A sum of squares for free fermions on a hexagon

The c are fermion operators, and n = c†c. There are N particles. Enclose the lowest eigenvalue E₀ of
  H = −(c†₁c₂ + c†₁c₆ + 2c†₂c₃ + 3c†₃c₄ + 3c†₄c₅ + 2c†₅c₆ + h.c.); N = 2

Bounds are rounded outwards (lower ones down, upper ones up). Unless stated otherwise, percentages come from the rounded numbers as printed.

The aim is to write the energy as a constant plus squares A†A, whose means cannot be negative. H is unchanged by complex conjugation and the site permutation (2 6)(3 5). Average the ground state over the group that these generate, and write ≃ between operators that then have equal means. Then H ≃ −4c†₁c₂ − 8c†₂c₃ − 12c†₃c₄. Take
  A₁ = 8c₁ − 4c₃ + 2c₄ + 7c₅ − 11c₆
    A₁†A₁ = 64n₁ + 16n₃ + 4n₄ + 49n₅ + 121n₆ − (32c†₁c₃ − 16c†₁c₄ − 56c†₁c₅ + 88c†₁c₆ + 8c†₃c₄ + 28c†₃c₅ − 44c†₃c₆ − 14c†₄c₅ + 22c†₄c₆ + 77c†₅c₆ + h.c.) ≃ 64n₁ + 121n₂ + 65n₃ + 4n₄ − 176c†₁c₂ + 48c†₁c₃ + 32c†₁c₄ − 154c†₂c₃ − 44c†₂c₄ + 88c†₂c₅ + 12c†₃c₄ − 56c†₃c₅
  A₂ = c₂ − 2c₃ + 2c₄ − c₅
    A₂†A₂ = n₂ + 4n₃ + 4n₄ + n₅ − (2c†₂c₃ − 2c†₂c₄ + c†₂c₅ + 4c†₃c₄ − 2c†₃c₅ + 2c†₄c₅ + h.c.) ≃ n₂ + 5n₃ + 4n₄ − 4c†₂c₃ + 4c†₂c₄ − 2c†₂c₅ − 12c†₃c₄ + 4c†₃c₅
  A₃ = 2c†₁ + 4c†₃ + 8c†₄ + 9c†₅ + 5c†₆
    A₃†A₃ = 190 − 4n₁ − 16n₃ − 64n₄ − 81n₅ − 25n₆ − (8c†₁c₃ + 16c†₁c₄ + 18c†₁c₅ + 10c†₁c₆ + 32c†₃c₄ + 36c†₃c₅ + 20c†₃c₆ + 72c†₄c₅ + 40c†₄c₆ + 45c†₅c₆ + h.c.) ≃ 190 − 4n₁ − 25n₂ − 97n₃ − 64n₄ − 20c†₁c₂ − 52c†₁c₃ − 32c†₁c₄ − 90c†₂c₃ − 80c†₂c₄ − 40c†₂c₅ − 208c†₃c₄ − 72c†₃c₅
  (Σn − 2) ≃ −2 + n₁ + 2n₂ + 2n₃ + n₄, whose mean is 0
Let W = A₁†A₁ + 31A₂†A₂ + A₃†A₃ − 64(Σn − 2), and compare it with the energy term by term:
operator | coefficient in W | in 48H
c†₁c₂ | −176 − 20 = −196 | −192
c†₂c₃ | −154 + 31·(−4) − 90 = −368 | −384
c†₃c₄ | 12 + 31·(−12) − 208 = −568 | −576
n₁ | 64 − 4 − 64 = −4 | 0
c†₁c₃ | 48 − 52 = −4 | 0
c†₁c₄ | 32 − 32 = 0 | 0
n₃ | 65 + 31·5 − 97 − 64·2 = −5 | 0
c†₃c₅ | −56 + 31·4 − 72 = −4 | 0
c†₂c₅ | 88 + 31·(−2) − 40 = −14 | 0
n₄ | 4 + 31·4 − 64 − 64 = 0 | 0
c†₂c₄ | −44 + 31·4 − 80 = 0 | 0
n₂ | 121 + 31 − 25 − 64·2 = −1 | 0
1 | 190 − 64·(−2) = 318 | 0
So 48H ≃ W − 318 + 4n₁ + n₂ + 5n₃ + 4c†₁c₂ + 4c†₁c₃ − 16c†₂c₃ + 14c†₂c₅ − 8c†₃c₄ + 4c†₃c₅. As ⟨W⟩ ≥ 0 and products of n's have means in [0, 1] and the other terms in [−½, ½], E₀ ≥ (−318 − 2 − 2 − 8 − 7 − 4 − 2)/48 = −343/48 ≥ −7.1459.

For an upper bound, take the state (unnormalized; a ket lists its sites' occupations, and its own creation operators stand in the order of those sites):
  |011000⟩ + 2|010100⟩ + 2|010010⟩ + |010001⟩ + 2|001100⟩ + 3|001010⟩ + 2|001001⟩ + 2|000110⟩ + 2|000101⟩ + |000011⟩ on sites 1, 2, 3, 4, 5 and 6, with ⟨c†₁c₂⟩ = ⟨c†₁c₆⟩ = 0, ⟨c†₂c₃⟩ = ⟨c†₃c₄⟩ = ⟨c†₄c₅⟩ = ⟨c†₅c₆⟩ = 1/3
This gives −20·(1/3) = −20/3 from the hopping. So ⟨H⟩ = −20/3 ≤ −6.6666.

Hence −7.1459 ≤ E₀ ≤ −6.6666, a gap of 7.2% of the energy that the trial state gains by hopping (6.667). Numerically (uncertified) E₀ ≈ −6.7321, so the lower bound has 86% of the slack. Of the unrounded lower bound's slack in the ground state, in shares rounded to add up, the squares in turn hold 5%, 0%, 5%, and the leftover terms 90%.